A ladder of bounds on the lowest ¹Σ⁺ and ³Σ⁺ levels of LiH₂³⁺ (line with spacings R and 3R/2, R = 1.25 bohr)

Two electrons move in the continuum around fixed nuclei: H(1), H(2) and Li lie on a line in that order, with spacings R and 3R/2, where R = 1.25. In atomic units Ĥ = h₁ + h₂ + 1/r₁₂, with h = −∇²/2 − 1/r_H(1) − 1/r_H(2) − 3/r_Li. Energies omit the nuclear repulsion, 1/1.25 + 3/1.875 + 3/3.125 = 3.36. The point group is C∞v, of whose rotations about the z axis only multiples of 45° are used to sort the states. In each of the sectors ¹Σ⁺ (totally symmetric) and ³Σ⁺, the levels are E₀ ≤ E₁ ≤ …, with each multiplet counted once. Enclose E₀.

Bounds are rounded outwards (lower ones and ρ down, upper ones up). Percentage gaps come from the printed numbers.

The simplest bound unites the centres. With the hydrogen-like g_A = −∇²/2 − 5/r_A, h = (1/5)g_H(1) + (1/5)g_H(2) + (3/5)g_Li, so dropping the repulsion and filling each g's shells gives at least −25 for singlets (1s²) and −15.625 for triplets (1s 2s). The states of h below −0.64 are counted by the eigenvalues above 1 of its Birman–Schwinger kernel. Expanding that in 1950 Sturmians, with a bound on the rest, shows that eigenvalue number 28 is at most 0.977, so there are only 27: 9×σ + 5×π + 3×δ + φ. Gaussian orbitals |i⟩ approximate those, and 2×π + 4×σ more allow for correlation. Bounds on their residuals prove h ≥ Σ eᵢ|i⟩⟨i| − 0.64(1 − P), where P projects on all 35. These are the main ones used below, with their radius about the centre of charge, their mean inverse distance from each kind of centre (which shows where they sit) and their e:

orbital | √⟨r²⟩ | ⟨1/r_H(1)⟩ | ⟨1/r_H(2)⟩ | ⟨1/r_Li⟩ | e
1σ | 1.14 | 0.32 | 0.54 | 2.99 | −5.359
2σ | 1.45 | 0.79 | 1.30 | 0.61 | −2.708
3σ | 2.07 | 0.98 | 0.71 | 0.61 | −1.855
4σ | 2.4 | 0.26 | 0.37 | 0.80 | −1.718
5σ | 2.9 | 0.44 | 0.63 | 0.42 | −1.276
6σ | 3.1 | 0.53 | 0.46 | 0.46 | −0.979

¹Σ⁺ has 13·14/2 (σ⊗σ) + 7·8/2 (π⊗π) + 3·4/2 (δ⊗δ) + 1·2/2 (φ⊗φ) = 126 configurations. ³Σ⁺ has 13·12/2 (σ⊗σ) + 7·6/2 (π⊗π) + 3·2/2 (δ⊗δ) = 102 configurations. Without repulsion a configuration has its bare energy, the sum of its e. A state with an electron outside P is only known to lie above −5.359 − 0.64 = −5.999, a ceiling on every bound from these orbitals. Bazley's projection restores part of the repulsion: by Cauchy–Schwarz, 1/r₁₂ is at least the operator that is (Q r₁₂ Q)⁻¹ on a set Q of configurations and 0 elsewhere, so that replacement lowers every level.

Alone in Q, a configuration is lifted by 1/⟨r₁₂⟩, which is less than its true ⟨1/r₁₂⟩, while the others stay at their bare energies. The lowest few are:

sector | configuration | bare | ⟨r₁₂⟩ | bare + 1/⟨r₁₂⟩ | ⟨1/r₁₂⟩
¹Σ⁺ | (1σ)² | −5.359 − 5.359 = −10.718 | 0.7322 | −9.35 | 1.87
¹Σ⁺ | 1σ 2σ | −5.359 − 2.708 = −8.067 | 2.070 | −7.58 | 0.612
¹Σ⁺ | 1σ 3σ | −5.359 − 1.855 = −7.214 | 2.469 | −6.81 | 0.615
¹Σ⁺ | 1σ 4σ | −5.359 − 1.718 = −7.077 | 1.854 | −6.54 | 0.758
¹Σ⁺ | 1σ 5σ | −5.359 − 1.276 = −6.635 | 3.003 | −6.30 | 0.423
³Σ⁺ | 1σ 2σ | −5.359 − 2.708 = −8.067 | 2.115 | −7.59 | 0.546
³Σ⁺ | 1σ 3σ | −5.359 − 1.855 = −7.214 | 2.523 | −6.82 | 0.525
³Σ⁺ | 1σ 4σ | −5.359 − 1.718 = −7.077 | 1.902 | −6.55 | 0.624
³Σ⁺ | 1σ 5σ | −5.359 − 1.276 = −6.635 | 3.010 | −6.30 | 0.409
³Σ⁺ | 1σ 6σ | −5.359 − 0.979 = −6.338 | 3.391 | −6.04 | 0.399

With Q made of all configurations of the lowest orbitals (46 s in all), each sector's first two levels are bounded as follows:

orbitals | size of Q in ¹Σ⁺ | E₀ ≥ | E₁ ≥ | size of Q in ³Σ⁺ | E₀ ≥ | E₁ ≥
1 | 1 | −9.353 | −8.067 | 0 | −8.067 | −7.214
2 | 3 | −9.342 | −7.574 | 1 | −7.595 | −7.214
4 | 4 | −9.339 | −7.573 | 1 | −7.595 | −7.214
5 | 7 | −9.331 | −7.552 | 3 | −7.578 | −7.077
8 | 13 | −9.303 | −7.551 | 7 | −7.575 | −6.774
13 | 22 | −9.302 | −7.549 | 13 | −7.574 | −6.771
18 | 47 | −9.289 | −7.545 | 34 | −7.571 | −6.753
27 | 67 | −9.288 | −7.544 | 49 | −7.570 | −6.752
31 | 94 | −9.255 | −7.535 | 73 | −7.565 | −6.738
35 | 126 | −9.151 | −7.528 | 102 | −7.561 | −6.731

For a normalized ψ of K symmetrized correlated Gaussians, λ = ⟨Ĥ⟩ is an upper bound and r = (Ĥ − λ)ψ is the residual. If λ < ρ ≤ E₁, then (Ĥ − E₀)(Ĥ − ρ) ≥ 0, which gives Temple's E₀ ≥ λ − ‖r‖²/(ρ − λ). Even with half its kinetic energy, h is certified to stay above −10.9. So with T the electrons' kinetic energy and any s > 0, Ĥ + c ≥ (T + s)/2 for c = 21.8 + s/2. Dividing the product by Ĥ + c discounts the residual's short wavelengths, and gives the weighted bound E₀ ≥ λ − μ(ρ + c)/(ρ − λ) for a certified μ ≥ 2⟨r|(T + s)⁻¹|r⟩. Both norms are rounded up far enough to cover the rounding of λ.

¹Σ⁺ has ρ = −7.528, s = 5 and c = 24.3:

K | λ | ‖r‖² | μ | Temple's bound | weighted bound | seconds
2 | −8.807 | 35.8 | 0.398 | −36.8 | −14.027 | 0.1
4 | −8.955 | 23.0 | 0.110 | −25.1 | −10.248 | 0.2
8 | −8.994 | 13.1 | 0.0262 | −17.93 | −9.294 | 0.5
16 | −9.0044 | 5.88 | 0.00346 | −12.99 | −9.0438 | 1.0
32 | −9.00596 | 2.82 | 0.000533 | −10.92 | −9.01201 | 2.2
64 | −9.006154 | 0.928 | 3.58×10⁻⁵ | −9.634 | −9.006561 | 5.6
128 | −9.0061665 | 0.400 | 2.37×10⁻⁶ | −9.277 | −9.0061934 | 14

In the last row ρ − λ = 1.4781665, so the weighted bound subtracts 2.37×10⁻⁶·16.772/1.4781665 ≤ 0.0000269.

³Σ⁺ has ρ = −6.731, s = 5 and c = 24.3:

K | λ | ‖r‖² | μ | Temple's bound | weighted bound | seconds
4 | −7.459 | 17.2 | 0.119 | −31.1 | −10.331 | 0.1
8 | −7.521 | 11.7 | 0.0546 | −22.4 | −8.736 | 0.3
16 | −7.547 | 5.70 | 0.0141 | −14.54 | −7.851 | 0.8
32 | −7.5534 | 3.51 | 0.00266 | −11.83 | −7.6103 | 1.7
64 | −7.55454 | 1.23 | 0.000255 | −9.05 | −7.55999 | 5.3
128 | −7.554637 | 0.523 | 2.12×10⁻⁵ | −8.190 | −7.555090 | 16
256 | −7.5546445 | 0.302 | 2.95×10⁻⁶ | −7.922 | −7.5547075 | 54

In the last row ρ − λ = 0.8236445, so the weighted bound subtracts 2.95×10⁻⁶·17.569/0.8236445 ≤ 0.0000630.

Here are the lower bounds together. In brackets is each one's gap to the best upper bound, relative to the ionization energy (the ion's ground energy, from a separate trial function, less this level's upper bound: −5.358 + 9.006 = 3.648 for ¹Σ⁺, −5.358 + 7.554 = 2.196 for ³Σ⁺).

method | ¹Σ⁺ | ³Σ⁺
united centres | −25 (438%) | −15.625 (368%)
bare | −10.718 (47%) | −8.067 (23%)
Bazley, one configuration | −9.353 (9.5%) | −7.595 (1.8%)
Bazley, 35 orbitals | −9.151 (4.0%) | −7.561 (0.29%)
Temple | −9.277 (7.4%) | −7.922 (17%)
weighted | −9.0061934 (0.00074%) | −7.5547075 (0.0029%)
E₀ ∈ | [−9.0061934, −9.0061665] | [−7.5547075, −7.5546445]

³Σ⁺ − ¹Σ⁺ is in [1.4514590, 1.4515489], and the first row whose bound on ³Σ⁺ proves that order is "bare". Adding 3.36 for the centres puts ¹Σ⁺ above −5.647, at least 1.575 above separated ground-state Li⁺ + H⁺ + H⁺ (at most −(3 − 5/16)² ≤ −7.222, by a screened 1s² trial function). Adding 3.36 for the centres puts ³Σ⁺ above −4.195, at least 0.805 above separated ground-state Li²⁺ + H + H⁺ (−9/2 − 1/2 = −5). The lowest triplet is ³Σ⁺, as the same methods give ³Π ≥ −6.673, ³Δ ≥ −6.102 and at least −5.999 in every other sector. The last trial functions have these means, which are not bounds (Σ runs over the electrons, and equivalent centres are averaged):

state | kinetic energy | r₁₂ | 1/r₁₂ | Σ1/r_H(1) | Σ1/r_H(2) | Σ1/r_Li
¹Σ⁺ | 7.215 | 0.875 | 1.552 | 0.652 | 1.102 | 5.340
³Σ⁺ | 5.529 | 2.36 | 0.479 | 1.239 | 1.805 | 3.506